A particle on a square pyramid with four leads

A particle hops with amplitude −1 along the bonds 1–2, 1–4, 1–5, 2–3, 2–5, 3–4, 3–5, 4–5, and along semi-infinite chains: one at site 1 and three at site 2. The graph's sites have energies ε, and the chains' sites 0. Is the bottom of the spectrum, E₀, a bound state below the band edge −2?
  (a) ε = (0, 0, 0, 0, 0)
  (b) ε = (1, 0, 1, 0, 0)
  (c) ε = (3, 2, 0, 1, 0)
  (d) ε = (2, 2, 2, 1, 1)

Bounds are rounded outwards (lower ones down, upper ones up). Percentages come from the rounded numbers as printed.

(a) No hopping is positive, so for any positive ψ, H minus the ratios Hψ/ψ is a sum of squares. The least ratio is therefore a lower bound, even if ψ is not normalizable. Let ψ change by a factor x with each step out along a chain, where the ratio is then −x − 1/x. With x = 1/3 and ψ = (23, 28, 21, 20, 26), Hψ on the graph is
  −28 − 20 − 26 − 23/3 = −245/3, −23 − 21 − 26 − 28 = −98, −28 − 20 − 26 = −74, −23 − 21 − 26 = −70, −23 − 28 − 21 − 20 = −92
The least ratio is −245/69 there and −10/3 outside, so E₀ ≥ −245/69 ≥ −3.5508.

For an upper bound, take x = 1/3 and ψ = (7, 8, 6, 6, 8). A chain at site i has the amplitudes ψᵢx, ψᵢx², …, which add ψᵢ²x²/(1 − x²) to the squared norm and −2ψᵢ²x/(1 − x²) to the energy. Over the chains Σψᵢ² = 241, so ⟨H⟩ = [−2(56 + 42 + 56 + 48 + 64 + 36 + 48 + 48) − 241·(3/4)]/[249 + 241·(1/8)] = −7814/2233 ≤ −3.4993. As that is below −2, the particle binds.

Hence −3.5508 ≤ E₀ ≤ −3.4993, a gap of 3.4% of the trial state's binding energy (3.4993 − 2 = 1.4993). Numerically (uncertified) E₀ ≈ −3.5027, so the lower bound has 93% of the slack.

(b) With x = 4/11 and ψ = (20, 30, 18, 20, 27), Hψ is
  20 − 30 − 20 − 27 − 80/11 = −707/11, −20 − 18 − 27 − 360/11 = −1075/11, 18 − 30 − 20 − 27 = −59, −20 − 18 − 27 = −65, −20 − 30 − 18 − 20 = −88
The least ratio is −59/18 there and −137/44 outside, so E₀ ≥ −59/18 ≥ −3.2778.

For an upper bound, take x = 1/3 and ψ = (5, 8, 5, 5, 7). Over the chains Σψᵢ² = 217, so ⟨H⟩ = [−2(40 + 25 + 35 + 40 + 56 + 25 + 35 + 35) + 25 + 25 − 217·(3/4)]/[188 + 217·(1/8)] = −5558/1721 ≤ −3.2295. As that is below −2, the particle binds.

Hence −3.2778 ≤ E₀ ≤ −3.2295, a gap of 3.9% of the trial state's binding energy (3.2295 − 2 = 1.2295). Numerically E₀ ≈ −3.2337, so the lower bound has 91% of the slack.

(c) With x = 4/9 and ψ = (14, 21, 26, 19, 30), Hψ is
  42 − 21 − 19 − 30 − 56/9 = −308/9, 42 − 14 − 26 − 30 − 28 = −56, −21 − 19 − 30 = −70, 19 − 14 − 26 − 30 = −51, −14 − 21 − 26 − 19 = −80
The least ratio is −35/13 there and −97/36 outside, so E₀ ≥ −97/36 ≥ −2.6945.

For an upper bound, take x = 1/2 and ψ = (4, 6, 8, 6, 9). Over the chains Σψᵢ² = 124, so ⟨H⟩ = [−2(24 + 24 + 36 + 48 + 54 + 48 + 72 + 54) + 48 + 72 + 36 − 124·(4/3)]/[233 + 124·(1/3)] = −2188/823 ≤ −2.6585. As that is below −2, the particle binds.

Hence −2.6945 ≤ E₀ ≤ −2.6585, a gap of 5.5% of the trial state's binding energy (2.6585 − 2 = 0.6585). Numerically E₀ ≈ −2.6642, so the lower bound has 84% of the slack.

(d) With x = 5/8 and ψ = (21, 28, 18, 21, 27), Hψ is
  42 − 28 − 21 − 27 − 105/8 = −377/8, 56 − 21 − 18 − 27 − 105/2 = −125/2, 36 − 28 − 21 − 27 = −40, 21 − 21 − 18 − 27 = −45, 27 − 21 − 28 − 18 − 21 = −61
The least ratio is −61/27 there and −89/40 outside, so E₀ ≥ −61/27 ≥ −2.2593.

For an upper bound, take x = 5/8 and ψ = (6, 8, 5, 6, 8). Over the chains Σψᵢ² = 228, so ⟨H⟩ = [−2(48 + 36 + 48 + 40 + 64 + 30 + 40 + 48) + 72 + 128 + 50 + 36 + 64 − 228·(80/39)]/[225 + 228·(25/39)] ≤ −2.2246. As that is below −2, the particle binds.

Hence −2.2593 ≤ E₀ ≤ −2.2246, a gap of 15% of the trial state's binding energy (2.2246 − 2 = 0.2246). Numerically E₀ ≈ −2.2256, so the lower bound has 97% of the slack.